Deep tunnelling of CD₃ in 3-ethylthiophene

The CD₃ group of 3-ethylthiophene (SMILES CCc1ccsc1), with the dihedral C(also bonded to H and S)–C–C–C near 110°, turns about its C–C bond. In cm⁻¹, on 2π-periodic functions,

H = −2.74 d²/dφ² + V, V = 1159(1 − cos 3φ)/2 + 7(1 − cos 6φ)/2.

V was fitted to MP2/def2-TZVP energies along a relaxed scan, and F = 2.74 comes from the reduced moment of inertia; the rounded numbers define H.

The ground state, of energy E₀, has period 2π/3. The lowest level whose state gains a phase exp(2πi/3) over that angle lies higher by δ. Bound δ without subtracting two energies. All claims are about this model, not about experiment.

Bounds on E₀, δ and the integrals M and R are rounded outwards (lower ones down, upper ones up), but the tabulated q± and ψ± to the nearest. Ratios, percentages and bounds on δ come from the printed numbers.

Put θ = 3φ, let ψ be the ground state, and write M = ∫ψ² dθ and R = ∫ψ⁻² dθ over one period. Write the other state as fψ, with f(θ + 2π) = exp(2πi/3)f(θ). Then δ = min 24.66∫ψ²|f′|²/∫ψ²|f|². Over any period f changes by √3|f|, so by Cauchy–Schwarz 3|f|² ≤ R∫ψ²|f′|², and δ ≥ 73.98/(MR). Since 4·7 < 1159, V rises all the way from θ = 0 to π, and ψ falls. Now try f = 1 + (exp(2πi/3) − 1)t, with t(θ) = R⁻¹∫₀^θ ψ⁻². It has |f|² = 1 − 3t(1 − t), and ψ²t ≤ θ/R up to π, so ∫ψ²|f|² ≥ M − 3π²/R and δ ≤ 73.98/(MR − 3π²).

A rough E₀ is enough. With c = cos θ, exp(3.34c) has local energy 311.4029 − 497.1356c + 268.0971c² ≥ 80.9, which is Barta's lower bound. The state cos^12(θ/2) has ⟨c⟩ = 12/13 and energy 24.66·12²/92 + 1159/26 + 7·25/(13·14) ≈ 38.60 + 44.58 + 0.96. So 80.9 ≤ E₀ ≤ 84.2.

Start at the barrier top with ψ = 1, ψ′ = 0, and follow ψ″ = qψ, q = (V − E₀)/24.66, into the well. By Sturm's comparison a larger q makes ψ larger. On 8 steps of 22.5°, use q₊ = (max V − 80.9)/24.66 or q₋ = (min V − 84.2)/24.66, with values of ψ± at each step's end:

θ | V | q₋ | q₊ | ψ₋ | ψ₊
180° to 157.5° | 1159.0 to 1115.9 | 41.84 | 43.72 | 6.38 | 6.75
157.5° to 135° | 1115.9 to 992.8 | 36.84 | 41.97 | 71.0 | 86.3
135° to 112.5° | 992.8 to 807.2 | 29.32 | 36.98 | 631 | 970
112.5° to 90° | 807.2 to 586.5 | 20.37 | 29.45 | 4080 | 8660
90° to 67.5° | 586.5 to 363.7 | 11.33 | 20.50 | 17800 | 56300
67.5° to 45° | 363.7 to 173.2 | 3.610 | 11.47 | 49200 | 247000
45° to 22.5° | 173.2 to 45.1 | −1.584 | 3.744 | 83400 | 690000
22.5° to 0° | 45.1 to 0.0 | −3.414 | −1.450 | held | 1190000

The first entries are cosh(6.468π/8) and cosh(6.612π/8). ψ₋ is held constant from the step on which it would turn down, since the true ψ keeps rising. Integrating exactly, M ≤ 2∫ψ₊² ≤ 9.20×10¹¹ and R ≤ 2∫ψ₋⁻² ≤ 0.3094, which already proves δ ≥ 2.59×10⁻¹⁰ cm⁻¹. The table refines the steps, and its starred rows use 83.867 ≤ E₀ ≤ 83.87, from 13 plane waves and a Schur complement.

steps | M | R | δ | upper/lower | time
8 | [1.00×10¹⁰, 9.20×10¹¹] | [0.3025, 0.3094] | [2.59×10⁻¹⁰, 2.45×10⁻⁸] | 95 | 2 ms
20 | [4.25×10¹⁰, 2.70×10¹¹] | [0.3026, 0.3045] | [8.99×10⁻¹⁰, 5.76×10⁻⁹] | 6.4 | 2 ms
100 | [8.71×10¹⁰, 1.36×10¹¹] | [0.30285, 0.30352] | [1.79×10⁻⁹, 2.81×10⁻⁹] | 1.57 | 7 ms
500 | [1.00×10¹¹, 1.18×10¹¹] | [0.30292, 0.30343] | [2.06×10⁻⁹, 2.45×10⁻⁹] | 1.19 | 40 ms
2500 | [1.03×10¹¹, 1.15×10¹¹] | [0.30293, 0.30342] | [2.12×10⁻⁹, 2.38×10⁻⁹] | 1.12 | 200 ms
2500* | [1.041×10¹¹, 1.057×10¹¹] | [0.3033552, 0.3033634] | [2.307×10⁻⁹, 2.343×10⁻⁹] | 1.016 | 200 ms
20000* | [1.0479×10¹¹, 1.0499×10¹¹] | [0.3033585, 0.3033600] | [2.3227×10⁻⁹, 2.3273×10⁻⁹] | 1.0020 | 1.4 s

At 2500 steps the rough E₀ accounts for 86% of ln(upper/lower). In the end E₀ is known to 0.003 cm⁻¹ and δ to 4.6×10⁻¹², or 0.20% of itself; subtraction would need both levels to 14 digits (uncertified, it gives 2.3249×10⁻⁹). Half a tunnelling period of the CD₃ group in 3-ethylthiophene is about 0.0072 s. Mathieu's deep-well formula 147.96·√(2/π)·s^(3/4)·exp(−4√s), with s = 1159/24.66 ≈ 46.9992 and the term 7(1 − cos 6φ)/2 ignored, gives 2.61×10⁻⁹, or 1.12 times the lower bound.

Gaps and ratios use the printed bounds unless stated. Intermediate decimals and uncertified values are each rounded from full precision. The final bounds are the row with 20000 steps, and the worked staircase is the first row.